Certified bond orders and charges of phthalimide in the Pariser–Parr–Pople model

The molecule is C₈H₅NO₂, with the SMILES O=C1NC(=O)c2ccccc21. Its 11 heavy atoms, numbered in that order, have one π orbital each, and the 12 bonds are 1–2–3–4–5, 6–7–8–9–10–11, 2–11, 4–6 and 6–11. The Hamiltonian is H = −t Σ hᵢⱼ + Σ εᵢnᵢ + U Σ nᵢ↑nᵢ↓ + Σ Vᵢⱼ(nᵢ − zᵢ)(nⱼ − zⱼ), where hᵢⱼ = Σσ (c†ᵢσ cⱼσ + h.c.) hops along a bond. Here t = 2.4 eV and U = 11.26 eV. The site energy εᵢ is −4 eV on oxygens 1 and 5, −10 eV on nitrogen 3, and 0 elsewhere. The core charge zᵢ is 2 on atom 3, and 1 elsewhere. The geometry is idealized as flat, with bonds of 1.4 Å, regular rings and radial bonds from the rings. The last sum has each pair of atoms once. At r Å apart, Vᵢⱼ is Ohno's form U/√(1 + (Ur/14.4)²) rounded to 0.01 eV, which at the shortest distances gives 7.59 eV at 1.40 Å, 5.54 eV at 2.265 Å and 5.25 eV at 2.425 Å.

Consider the lowest state of this finite lattice model with 12 π electrons and total spin S = Sᶻ = 0, or the equal mixture if there are several. We bound its expectation values of 12 local operators X, such as h₁₂, n₃, n₂↑n₂↓ and S₁·S₂. A bond's order is ⟨hᵢⱼ⟩/2.

Bounds are rounded outwards (lower ones down, upper ones up, after a tiny safety margin that can shift even round values). Ratios and percentages come from the printed numbers.

The Hückel levels are −11.189, −5.451, −5.306, −4.501, −2.705, −2.567, 0.113, 1.677, 3.227, 3.369 and 5.332 eV, so 12 free electrons close a shell below a gap of 2.680 eV. Atom by atom, the frontier orbitals are (0.19, −0.11, 0, 0.11, −0.19, 0.31, 0.53, 0.26, −0.26, −0.53, −0.31) at −2.567 eV and (0.28, −0.48, 0, 0.48, −0.28, 0.26, −0.24, −0.25, 0.25, 0.24, −0.26) at 0.113 eV. A Lanczos vector of spin 0 over 213,444 determinants shows that the lowest singlet has ⟨H⟩ ≤ −43.4715 eV, against −42.2691 eV for the best determinant found, a correlation energy of 1.2024 eV. So that singlet's ⟨X⟩ lies between the least and greatest values over all moments that obey its ceiling on ⟨H⟩, make ⟨A†B⟩ a positive semidefinite matrix, and have ⟨A†Z⟩ = 0 for Z = Σnᵢ − 12 and the total Sᶻ and S⁺. They are also invariant under spin rotations and the symmetry (1↔5, 2↔4, 6↔11, 7↔10, 8↔9). A and B run over 1, cᵢσ, nᵢ, nᵢ↑nᵢ↓, cᵢ↑cᵢ↓ and the spins Sᵢ and the families below, together with adjoints, spin-rotated images and i ↔ j.

level | added | moments | ⟨H⟩ ≥ | room under the ceiling | room/correlation energy | seconds for all X
1 | nᵢ↓cᵢ↑ on the 11 atoms | 302 | −47.8668 | 4.3953 | 366% | 2.7
2 | c†ᵢσ cⱼσ′ and cᵢσ cⱼσ′ on the 12 bonds | 711 | −45.0136 | 1.5421 | 128% | 13
3 | Sᶻᵢcⱼ↑ + S⁻ᵢcⱼ↓ on the 12 bonds; nᵢcⱼ↑ on the 12 bonds | 1553 | −44.2435 | 0.7720 | 64% | 78
4 | stationarity conditions, ⟨[H, A†B]⟩ = 0, true of any eigenstate, for A and B of the form cᵢ↑ or nᵢ↓cᵢ↑ | 1653 | −44.2427 | 0.7712 | 64% | 93

Each end of each interval on ⟨X⟩ has its own verified certificate.

X | free electrons | level 1 | level 2 | level 3 | level 4 | symmetry-averaged trial state
h₁₂ | 1.256 | [0.12, 1.96] | [0.74, 1.78] | [0.984, 1.703] | [1.036, 1.580] | 1.455
h₂₃ | 0.559 | [−0.22, 1.42] | [0.41, 1.36] | [0.593, 1.274] | [0.729, 1.203] | 0.974
h₂,₁₁ | 0.848 | [−0.42, 1.71] | [0.15, 1.33] | [0.266, 1.138] | [0.283, 1.133] | 0.622
h₆₇ | 1.255 | [−0.19, 1.97] | [0.49, 1.76] | [0.698, 1.640] | [0.699, 1.634] | 1.254
h₆,₁₁ | 1.088 | [−0.63, 1.99] | [0.19, 1.76] | [0.476, 1.603] | [0.477, 1.601] | 1.130
h₁₂ − h₂,₁₁ | 0.408 | [−1.24, 2.07] | [−0.42, 1.48] | [−0.032, 1.324] | [−0.007, 1.243] | 0.833
n₂ | 0.511 | [0.23, 1.56] | [0.43, 1.28] | [0.526, 1.129] | [0.676, 1.006] | 0.772
n₃ | 1.893 | [0.50, 2.01] | [0.90, 1.94] | [1.123, 1.860] | [1.260, 1.725] | 1.590
n₂↑n₂↓ | 0.065 | [−0.01, 0.63] | [0.01, 0.42] | [0.033, 0.317] | [0.057, 0.268] | 0.124
n₃↑n₃↓ | 0.896 | [−0.01, 1.01] | [0.06, 0.94] | [0.230, 0.865] | [0.302, 0.755] | 0.619
S₁·S₂ | −0.148 | [−0.68, 0.68] | [−0.47, 0.03] | [−0.397, −0.068] | [−0.367, −0.082] | −0.251
S₂·S₁₁ | −0.067 | [−0.63, 0.63] | [−0.37, 0.18] | [−0.225, 0.058] | [−0.225, 0.057] | −0.046

No level proves that bond 1–2 has a higher order than 2–11, that the interaction raises ⟨n₂↑n₂↓⟩, that the interaction lowers ⟨S₁·S₂⟩ or that atom 2 has a positive π charge, as in the trial state. Subtracting level 4's intervals of h₁₂ and h₂,₁₁ would give [−0.097, 1.297], 1.12 times as wide as bounding the difference itself. Stationarity narrows the intervals by 0.3% for h₆,₁₁ up to 45% for n₂.

A worse trial state raises the ceiling. At level 3 the interval for h₂,₁₁ then grows like this:

ceiling raised by | room | interval | width/√room
0 | 0.7720 | [0.266, 1.138] | 0.99
0.8 | 1.5720 | [0.062, 1.306] | 0.99
2 | 2.7720 | [−0.174, 1.479] | 0.99
10 | 10.7720 | [−1.068, 1.966] | 0.92

From the first row to the third, the width goes as the room to the power 0.50, near the ½ expected if the least energy at fixed ⟨X⟩ is quadratic in ⟨X⟩.